Choosing moments to bound the energy of a seven-site cluster with 15 bonds in the Hubbard model

The seven sites have one orbital each, and the 15 bonds are 1–2–3, 4–5, 6–7, 1–3, 1–4, 1–5, 1–6, 1–7, 2–4, 2–5, 2–6, 2–7, 4–6 and 4–7. The Hamiltonian is H = −t Σ hᵢⱼ + U Σ nᵢ↑nᵢ↓, where hᵢⱼ = Σσ (c†ᵢσ cⱼσ + h.c.) hops along a bond. Here t = 1 and U = 8, so energies are in units of t.

E₀ is the lowest energy of this finite lattice model with seven electrons. Which of 10 families of constraints raise a lower bound on it most?

Bounds are rounded outwards (lower ones down, upper ones up). Unless stated otherwise, gaps and percentages come from the printed numbers.

The one-electron levels are −4.610, −0.587, −0.263, 1 (twice), 1.310 and 2.150, so seven free electrons leave an open shell, with one in the two orbitals at 1, at a total of −9.92. With the interaction, the best determinant found gives E₀ ≤ −2.550, and a Lanczos vector of spin 1/2 over 1225 determinants gives E₀ ≤ −2.964. Their difference, 0.414, serves as the correlation energy.

A ground state chosen with total Sᶻ = ½ makes the matrix ⟨A†B⟩ positive semidefinite for A, B in any list of operators, and has ⟨A†(Σnᵢ − 7)⟩ = ⟨A†(Sᶻ − ½)⟩ = 0, so the least ⟨H⟩ under these conditions is a lower bound. The first list has 1, cᵢσ, nᵢ, nᵢ↑nᵢ↓, cᵢ↑cᵢ↓, the spins Sᵢ and their adjoints. Averaging over the four permutations of the sites that preserve H leaves 165 unknown moments, and the bound is −9.488. No state has the optimal moments found. They make site 5 empty, single and double with probabilities p₀ = 0.000, p₁ = 1.000 and p₂ = 0.000, for which Cauchy–Schwarz limits √(⟨h₁₅⟩² + ⟨h₂₅⟩² + ⟨h₄₅⟩²) to √(8p₁)(√p₀ + √p₂) = 0.00, yet they have √(0.557² + 0.557² + 1.478²) = 1.67.

At site 5 the equations of motion are
  [c₅↑, H] = −c₁↑ − c₂↑ − c₄↑ + 8n₅↓c₅↑,
  [n₅↓c₅↑, H] = 8n₅↓c₅↑ − (n₅↓c₁↑ − S⁻₅c₁↓ + c†₁↓c₅↑c₅↓) − (n₅↓c₂↑ − S⁻₅c₂↓ + c†₂↓c₅↑c₅↓) − (n₅↓c₄↑ − S⁻₅c₄↓ + c†₄↓c₅↑c₅↓).
They suggest some of these 10 candidates, each taken together with adjoints, spin-rotated images and i ↔ j:
- Hubbard operators: nᵢ↓cᵢ↑ on the 7 sites
- bond hops: c†ᵢσ cⱼσ′ on the 15 bonds
- bond pairs: cᵢσ cⱼσ′ on the 15 bonds
- spin-dressed electrons: Sᶻᵢcⱼ↑ + S⁻ᵢcⱼ↓ on the 15 bonds
- pair-dressed holes: c†ⱼ↓cᵢ↑cᵢ↓ on the 15 bonds
- exchange operators: Sᵢ·Sⱼ on the 15 bonds
- distant spin dressings: Sᶻᵢcₖ↑ + S⁻ᵢcₖ↓ on the 6 pairs i, k two bonds apart
- distant hops: c†ᵢσ cₖσ′ on the 6 pairs i, k two bonds apart
- two-site density matrices: ρ ⪰ 0 on the 15 bonds
- stationarity conditions: ⟨[H, A†B]⟩ = 0, true of any eigenstate, for A and B of the form cᵢ↑ or nᵢ↓cᵢ↑

Each round tries every candidate left. The table gives the share of the remaining gap that it closes, and the best is kept. A row ends when its family is kept. We stop after six rounds. Figures for sets whose bounds aren't printed use unrounded values.

candidate | round 1 | round 2 | round 3 | round 4 | round 5 | round 6
Hubbard operators | 76% | 19% | 3% | 63%
bond hops | 82%
bond pairs | 60% | 31% | 13% | 16% | 6% | 2%
spin-dressed electrons | 0% | 29% | 16%
pair-dressed holes | 37% | 12% | 1% | 11% | 19% | 21%
exchange operators | 0% | 4% | 2% | 6% | 8% | 8%
distant spin dressings | 0% | 0.4% | 0% | 7% | 41%
distant hops | 22% | 42%
two-site density matrices | 45% | 6% | 2% | 2% | 1% | 0.4%
stationarity conditions | 0% | 0.2% | 9% | 13% | 4% | 3%

round | added | moments | largest block | seconds for the kept set | E₀ ≥ | gap/correlation energy
1 | bond hops | 633 | 42 | 0.6 | −4.147 | 286%
2 | distant hops | 845 | 58 | 1.5 | −3.653 | 166%
3 | spin-dressed electrons | 1107 | 58 | 2.1 | −3.540 | 139%
4 | Hubbard operators | 1197 | 58 | 3.0 | −3.176 | 51%
5 | distant spin dressings | 1485 | 58 | 4.7 | −3.089 | 30%
6 | pair-dressed holes | 2103 | 58 | 8.0 | −3.063 | 24%

The Hubbard operators work together with the spin-dressed electrons: they raise the bound by 0.022 in round 3, but by 0.364 in round 4. Once the bond hops are in, the gain from Hubbard operators falls from 4.937 to 0.221. Leaving one family out of the final set multiplies its gap by 1.20 (bond hops), 1.06 (distant hops), 4.6 (spin-dressed electrons), 4.7 (Hubbard operators), 1.75 (distant spin dressings) and 1.26 (pair-dressed holes).

Here are some uncertified moments of the optima found, beside the symmetry-averaged trial state's. Some spin correlations are left out.

moment | round 1 | round 2 | round 6 | trial state
⟨n₁⟩ | 1.001 | 0.999 | 1.022 | 1.021
⟨n₃⟩ | 1.003 | 1.004 | 0.999 | 0.998
⟨n₄⟩ | 1.004 | 0.997 | 1.006 | 1.002
⟨n₅⟩ | 0.984 | 0.998 | 0.982 | 0.975
⟨n₆⟩ | 1.004 | 1.001 | 0.985 | 0.992
⟨n₁↑n₁↓⟩ | 0.040 | 0.047 | 0.060 | 0.057
⟨n₃↑n₃↓⟩ | 0.049 | 0.041 | 0.036 | 0.032
⟨n₄↑n₄↓⟩ | 0.042 | 0.042 | 0.049 | 0.045
⟨n₅↑n₅↓⟩ | 0.054 | 0.042 | 0.033 | 0.024
⟨n₆↑n₆↓⟩ | 0.046 | 0.040 | 0.035 | 0.030
⟨h₁₂⟩ | 0.161 | 0.221 | 0.069 | 0.042
⟨h₁₃⟩ | 0.693 | 0.610 | 0.592 | 0.557
⟨h₁₄⟩ | 0.181 | 0.252 | 0.157 | 0.077
⟨h₁₅⟩ | 0.594 | 0.451 | 0.421 | 0.405
⟨h₁₆⟩ | 0.421 | 0.336 | 0.333 | 0.392
⟨S₁·S₂⟩ | – | – | 0.181 | 0.204
⟨S₁·S₃⟩ | – | – | −0.383 | −0.401
⟨S₁·S₄⟩ | – | – | 0.096 | 0.173
⟨S₁·S₅⟩ | – | – | −0.240 | −0.292

The mean occupations per one-electron orbital, each rounded on its own, are:

level | round 1 | round 2 | round 6 | trial state
−4.610 | 1.784 | 1.755 | 1.723 | 1.708
−0.587 | 1.441 | 1.387 | 1.278 | 1.156
−0.263 | 1.331 | 1.240 | 1.178 | 1.083
1.000 | 0.884 | 0.833 | 0.881 | 1.000
1.310 | 0.596 | 0.619 | 0.679 | 0.714
2.150 | 0.080 | 0.333 | 0.380 | 0.340

With the multipliers checked in interval arithmetic, the families kept give −3.063 ≤ E₀ ≤ −2.964. For other values of U, here is the bracket with the first list and Hubbard operators, and the share of it that one more family closes.

U | −8 | −2 | 1 | 2 | 4 | 16
E₀ ≤ | −29.630 | −14.106 | −8.271 | −6.895 | −4.904 | −1.663
E₀ ≥ | −30.722 | −14.382 | −8.402 | −7.400 | −6.085 | −2.956
bond hops | 29% | 54% | 57% | 50% | 39% | 45%
bond pairs | 0% | 0% | 4% | 11% | 5% | 7%
spin-dressed electrons | 19% | 45% | 79% | 80% | 76% | 92%
pair-dressed holes | 27% | 34% | 31% | 26% | 10% | 5%
exchange operators | 0% | 0% | 0% | 0% | 0% | 0%
distant spin dressings | 3% | 11% | 11% | 13% | 11% | 4%
distant hops | 0% | 0% | 0% | 0% | 0% | 0%
two-site density matrices | 19% | 17% | 17% | 23% | 19% | 35%
stationarity conditions | 6% | 7% | 1% | 1% | 0.1% | 0.1%